Four strictly correlated electrons in a dot of 14 squares

In the continuous plane, the density ρ is constant on unit squares, listed with their lowest corners: A (3,0) 0.1, B (2,1) 0.4, C (3,1) 0.25, D (4,1) 0.45, E (5,1) 0.3, F (0,2) 0.2, G (1,2) 0.25, H (2,2) 0.2, J (3,2) 0.35, K (4,2) 0.1, L (5,2) 0.35, M (2,3) 0.35, P (3,3) 0.35, Q (4,3) 0.35. Pairs at distance d repel with w = 1/d. V is the least mean repulsion of any plan, a joint distribution of the 4 positions with density ρ.

Bounds on V are rounded outwards (lower ones down, upper ones up). Gaps come from the printed numbers.

With ∫rρ = (14.15, 9.45) and ∫r²ρ ≈ 83.0667, the mean d² of a pair is at most (2/3)(83.0667 − 289.525/4) ≈ 7.1236, which would need a fixed centre of mass. As w is falling and convex in d², V ≥ 2.248.

A plan on cell centres becomes a continuous one, with the same distances, when all particles slide together across their cells. This one gives V ≤ 2.736:
probability | cells | d² | repulsion, rounded
0.05 | AGJL | 8, 4, 8, 4, 16, 4 | 0.354 + 0.500 + 0.354 + 0.500 + 0.250 + 0.500 = 2.458
0.05 | AJLM | 4, 8, 10, 4, 2, 10 | 0.500 + 0.354 + 0.316 + 0.500 + 0.707 + 0.316 = 2.693
0.1 | BDLP | 4, 10, 5, 2, 5, 5 | 0.500 + 0.316 + 0.447 + 0.707 + 0.447 + 0.447 = 2.864
0.1 | BDMQ | 4, 4, 8, 8, 4, 4 | 0.500 + 0.500 + 0.354 + 0.354 + 0.500 + 0.500 = 2.708
0.1 | BEJM | 9, 2, 4, 5, 13, 2 | 0.333 + 0.707 + 0.500 + 0.447 + 0.277 + 0.707 = 2.971
0.1 | BEKM | 9, 5, 4, 2, 13, 5 | 0.333 + 0.447 + 0.500 + 0.707 + 0.277 + 0.447 = 2.711
0.1 | CEHP | 4, 2, 4, 10, 8, 2 | 0.500 + 0.707 + 0.500 + 0.316 + 0.354 + 0.707 = 3.084
0.15 | CGLP | 5, 5, 4, 16, 5, 5 | 0.447 + 0.447 + 0.500 + 0.250 + 0.447 + 0.447 = 2.538
0.1 | DFHQ | 17, 5, 4, 4, 17, 5 | 0.243 + 0.447 + 0.500 + 0.500 + 0.243 + 0.447 = 2.380
0.1 | DFJQ | 17, 2, 4, 9, 17, 2 | 0.243 + 0.707 + 0.500 + 0.333 + 0.243 + 0.707 = 2.733
0.05 | DGJQ | 10, 2, 4, 4, 10, 2 | 0.316 + 0.707 + 0.500 + 0.500 + 0.316 + 0.707 = 3.046

For a lower bound, take any plan and round each coordinate up or down at random, independently and without bias, to a mesh of spacing h. That adds a variance of h²/6 on average, so if w″ ≤ κ the repulsion rises by at most κh²/6 for each pair and axis, or 2κh² in all. Lowering 1/d to (3c² − d²)/(2c³) for d < c makes κ = 2/c³. Whatever the plan, each cell's weight goes equally to its corners, giving node occupations m. So for any potential u on the nodes, the rounded plan costs at least the mesh bound, Σmu + min(repulsion − Σu), minimized over all their configurations. For h = 1 and c = 2.4, with an optimal u rounded:
y = 0, x = 3, 4: m = 0.025, 0.025; u = 0.222, 0.243
y = 1, x = 2, 3, 4, 5, 6: m = 0.1, 0.1875, 0.2, 0.1875, 0.075; u = 0.377, 0.555, 0.576, 0.428, 0.185
y = 2, x = 0, 1, 2, 3, 4, 5, 6: m = 0.05, 0.1125, 0.2125, 0.3, 0.2875, 0.3, 0.1625; u = 0.007, 0.238, 0.539, 0.742, 0.762, 0.58, 0.289
y = 3, x = 0, 1, 2, 3, 4, 5, 6: m = 0.05, 0.1125, 0.2, 0.3125, 0.2875, 0.2, 0.0875; u = 0, 0.221, 0.505, 0.692, 0.707, 0.533, 0.245
y = 4, x = 2, 3, 4, 5: m = 0.0875, 0.175, 0.175, 0.0875; u = 0.288, 0.437, 0.447, 0.295
Rounded down, Σmu is 2.0461 and the minimum is 0.3054, with particles at (4, 1), (2, 3), (3, 3) and (6, 3).

Finer meshes, with upper bounds from sliding plans across cells of side h (the best of which stands for V in gap/V), give
h | nodes | c | mesh bound | 2κh², rounded up | V ≥ | V ≤ | gap/V | time
1 | 25 | 2.4 | 2.351 | 0.290 | 2.061 | 2.736 | 26% | 0.06 s
1/2 | 77 | 2.1 | 2.484 | 0.108 | 2.376 | 2.605 | 8.9% | 0.9 s
1/3 | 157 | 2 | 2.516 | 0.056 | 2.460 | 2.585 | 4.8% | 15 s

Averages over the finest plan (uncertified):
one electron in | the others' centre | nearest neighbour
A, around (3.5, 0.5) | (3.6, 2.8) | 2.1
B, around (2.5, 1.5) | (4.0, 2.7) | 1.9
C, around (3.5, 1.5) | (3.6, 2.6) | 1.9
D, around (4.5, 1.5) | (3.1, 2.7) | 1.9
E, around (5.5, 1.5) | (3.0, 2.6) | 2.0
F, around (0.5, 2.5) | (4.0, 2.4) | 2.6
G, around (1.5, 2.5) | (4.2, 2.3) | 2.0
H, around (2.5, 2.5) | (3.8, 2.3) | 1.8
J, around (3.5, 2.5) | (3.5, 2.3) | 1.8
K, around (4.5, 2.5) | (3.5, 2.2) | 1.9
L, around (5.5, 2.5) | (2.9, 2.3) | 2.0
M, around (2.5, 3.5) | (4.0, 2.0) | 1.9
P, around (3.5, 3.5) | (3.6, 2.0) | 1.8
Q, around (4.5, 3.5) | (3.1, 2.0) | 1.9